The 0–0 Franck–Condon factor for ²⁷Al³²S → ²⁷Al³²S⁺

In the photoionization of ²⁷Al³²S, each electronic state has a vibrational Hamiltonian H = −B d²/dρ² + V on ρ = r/rₑ > 0, where r is the bond length and z = 1 − 1/ρ. In cm⁻¹, for the reduced mass 14.633 u, without rotation or electron spin:

²⁷Al³²S (²Σ⁺): rₑ = 2.045 Å, B = 0.2755, V = 322800z² − 443000z³ − 641000z⁴ − 454000z⁵ + 16000000z⁶, fitted to B3LYP/def2-TZVPP energies from 1.83 to 2.40 Å.
²⁷Al³²S⁺ (³Π): rₑ = 2.201 Å, B = 0.2378, V = 199500z² − 417000z³ − 474000z⁴ − 528000z⁵ + 10000000z⁶, fitted to B3LYP/def2-TZVPP energies from 1.96 to 2.67 Å.

Outside those ranges each V is only made to keep a single well. These rounded numbers define the problem. Use energy bounds to enclose q, the squared overlap in r of the two exact ground states. All claims are about this model, not about experiment.

Bounds, including any figure marked "at least", are rounded outwards (lower ones down, upper ones up), with Eckart's ε − L and α rounded up, and β − L down. Percentages, ratios and ⟨V⟩ (as ε less the kinetic energy) come from the printed numbers, but ε − L for several functions does not.

If a trial state has energy ε, and L ≤ E₀ and ε < β ≤ E₁, then Eckart's inequality limits its angle α from the ground state: sin²α ≤ (ε − L)/(β − L), in radians. A better L is Temple's, ε − σ²/(β − ε), where σ² is the energy variance. Kratzer's potential D(z − η)² supplies a first L, and β, through its levels D(1 − η)²(1 − g/n²), with g = D/B and n = v + ½ + √(g + ¼).

For ²⁷Al³²S, V ≥ 226900(z − 0.0004)² − 0.13 (g = 823590) gives L = 249.5, and V ≥ 228000(z − 0.001)² − 1 gives β = 747.5. The state ρ^1079.03 exp(−1077ρ) has kinetic energy 0.2755·1077²/2157.06 = 148.146 and ⟨V⟩ ≈ 149.059, so ε ≤ 297.205. Then sin²α ≤ 47.8/498.0, and α ≤ 0.315. Its energy variance is 117.9, so Temple's bound is L = 296.942, which gives sin²α ≤ 0.263/450.5 and α ≤ 0.0242. On a grid, uncertified, α = 0.0062.

For ²⁷Al³²S⁺, V ≥ 95600(z − 0.0007)² − 0.09 (g = 402020) gives L = 150.3, and V ≥ 96000(z − 0.002)² − 1 gives β = 448.9. The state ρ^909.6 exp(−907ρ) has kinetic energy 0.2378·907²/1818.2 = 107.593 and ⟨V⟩ ≈ 108.851, so ε ≤ 216.444. Then sin²α ≤ 66.2/298.6, and α ≤ 0.491. Its energy variance is 175.3, so Temple's bound is L = 215.689, which gives sin²α ≤ 0.755/233.2 and α ≤ 0.0570. On a grid, uncertified, α = 0.011.

In r the trial states decay as exp(−526.65037r) and exp(−412.08542r), and peak at 2.0489 and 2.2073 Å. With I(n, k) = Γ(n)/kⁿ their overlap is

I(1989.63, 938.73579)/√(I(2159.06, 1053.30074)·I(1820.2, 824.17084)) ≈ 0.25363 ≈ cos 1.31437.

Angles between states obey the triangle inequality, so with Temple's bounds the exact states are 1.31437 ± 0.0812 apart, and 0.030 ≤ q ≤ 0.110. The table's later rows mix in neighbouring powers of ρ, equally on both sides, and θ is the angle between the two trial states.

functions | L from | ε − L of ²⁷Al³²S | α of ²⁷Al³²S | ε − L of ²⁷Al³²S⁺ | α of ²⁷Al³²S⁺ | θ | q | width/0.06403 | time
1 | Kratzer | 47.8 | 0.315 | 66.2 | 0.491 | 1.3144 | [0.00, 0.77] | 1200% | –
1 | Temple | 0.263 | 0.0242 | 0.755 | 0.0570 | 1.31437 | [0.030, 0.110] | 125% | 7 ms
3 | Temple | 0.262 | 0.0242 | 0.754 | 0.0569 | 1.31419 | [0.030, 0.110] | 125% | 8 ms
5 | Temple | 0.000154 | 0.000585 | 0.00149 | 0.00254 | 1.315163 | [0.0624, 0.0655] | 4.8% | 20 ms
7 | Temple | 8.79×10⁻⁶ | 0.000140 | 0.000116 | 0.000707 | 1.3151262 | [0.06354, 0.06438] | 1.3% | 30 ms
9 | Temple | 8.12×10⁻⁸ | 1.35×10⁻⁵ | 3.78×10⁻⁶ | 0.000128 | 1.3151236 | [0.06388, 0.06403] | 0.23% | 30 ms

Three functions gain almost nothing over one. From 1 to 9 functions the sum of Temple's two gaps shrinks 260000-fold, but that of the angles, which go as their square roots, only 570-fold. In the last row ²⁷Al³²S⁺ contributes 90% of the total. Harmonic states exp(−a(r − rₑ)²/2), with a₁ = 258.833 and a₂ = 189.071 Å⁻² and centres 0.156 Å apart, would give q = [2√(a₁a₂)/(a₁ + a₂)]·exp(−0.156²a₁a₂/(a₁ + a₂)) ≈ 0.06917, too high by at least 0.0051. In the Franck–Condon approximation, at least 93.5% of the transitions leave ²⁷Al³²S⁺ vibrationally excited. The nine functions put the zero-point energies in [297.13753, 297.13754] and [216.30660, 216.30662], so it changes by an amount in [−80.83094, −80.83091] cm⁻¹.

Gaps and ratios use the printed bounds unless stated. Intermediate decimals and uncertified values are each rounded from full precision.